Stability against breakup of α p̄ K⁻ μ⁻

Four point charges move in continuous three-dimensional space, with H = Σ pᵢ²/2mᵢ + Σᵢ<ⱼ qᵢqⱼ/rᵢⱼ and ħ = 1. Particles 1 to 4 are α, p̄, K⁻, μ⁻, with charges +2, −1, −1, −1 and masses 35.28, 8.88, 4.672, 1 in muon masses, so that energies are in muonic hartree. Only Coulomb forces act, and nothing decays. E is the bottom of the spectrum, at zero total momentum. Labels such as 12 name groups of particles. Is there a bound state, and by how much?

All bounds are rounded outwards (lower ones down, upper ones up). Percentages come from the printed numbers and, except the first trial function's, are rounded down.

By the HVZ theorem the continuum starts at the lowest breakup into two fragments. A trial energy proves binding only against lower bounds on those. A fragment with no attraction counts as 0, and a pair with attraction −g/r and ν = 1/mᵢ + 1/mⱼ has −g²/(2ν). Triples are bounded below by a verified local energy (Barta) or by their pairs. Upper bounds come from Gaussians or from their own breakups. Rounded outwards:
12 (α p̄): g = 2, ν = 1/35.28 + 1/8.88, energy [−14.188696, −14.188695]
13 (α K⁻): g = 2, ν = 1/35.28 + 1/4.672, energy [−8.251310, −8.251309]
14 (α μ⁻): g = 2, ν = 1/35.28 + 1, energy [−1.944874, −1.944873]
123 (α p̄ K⁻): [−16.953920, −16.914300], at least 19% below its pair 12
124 (α p̄ μ⁻): [−14.712800, −14.686048], at least 3.5% below its pair 12
134 (α K⁻ μ⁻): [−8.785200, −8.766582], at least 6.2% below its pair 13

The breakups are:
fragments | their charges | energy
123 + 4 | 0, −1 | [−16.953920, −16.914300]
124 + 3 | 0, −1 | [−14.712800, −14.686048]
12 + 34 | +1, −2 | [−14.188696, −14.188695]
134 + 2 | 0, −1 | [−8.785200, −8.766582]
13 + 24 | +1, −2 | [−8.251310, −8.251309]
14 + 23 | +1, −2 | [−1.944874, −1.944873]
234 + 1 | −3, +2 | 0
The lowest is 123 + 4.

A first trial function is exp(−Σ aᵢⱼrᵢⱼ²), with a₁₂ = 55, a₁₃ = 6.4, a₁₄ = 0.0072 and the rest zero. Its kinetic energy is (3/2)Σaν ≈ (3/2)(55 × 0.1410 + 6.4 × 0.2424 + 0.0072 × 1.028) ≈ 13.97. Each ⟨1/r⟩ is √(8/(πΩ)), where Ω is the pair's resistance in a network of conductances aᵢⱼ: Ω₁₂ = 0.01818, Ω₁₃ = 0.1563, Ω₁₄ = 138.9, Ω₂₃ = 0.1744, Ω₂₄ = 138.9, Ω₃₄ = 139.0. The potential energy is −2 × 11.84 − 2 × 4.036 − 2 × 0.1354 + 3.821 + 0.1354 + 0.1354 ≈ −27.93. The total, about −13.96, is 18% short of −16.953920.

Sums of such Gaussians, with every aᵢⱼ locally optimized as a random search adds terms, under a growing cap on their widths, give in ball arithmetic the upper bounds U. Margins are relative, and rounded down.
Gaussians | U | margin below −16.953920 | below −16.914300 (no proof) | seconds
1 | −13.9556 | −17.7% | −17.5% | 0.09
3 | −16.2204 | −4.33% | −4.11% | 0.4
8 | −16.8099 | −0.850% | −0.618% | 1.3
20 | −16.906353 | −0.281% | −0.0470% | 2.3
60 | −16.913814 | −0.237% | −0.00288% | 4.2
200 | −16.914307 | −0.234% | 4.13×10⁻⁵% | 15
With one Gaussian, this search's gain over the function above is lost in the rounding.

The best U is 7.0×10⁻⁶ below the fragments' own upper bound, but two upper bounds prove nothing. Binding stays unproved until 123 + 4 can be shown to lie above −16.914307. A separate splitting of H into triples gives E ≥ −17.017, so the binding energy is at most 0.103.

In the last trial state (⟨1/r⟩ is rounded so as to raise the energy, and ⟨r⟩ is uncertified):
pairs | qᵢqⱼ | ⟨1/r⟩ | ⟨r⟩ | ⟨r⟩ of the pair alone
12 | −2 | 13.555 | 0.113 | 0.106
13 | −2 | 5.6130 | 0.282 | 0.182
14 | −2 | 0.018548 | 64.6 | 0.771
23 | +1 | 4.5086 | 0.311 | –
24 | +1 | 0.018549 | 64.6 | –
34 | +1 | 0.018549 | 64.6 | –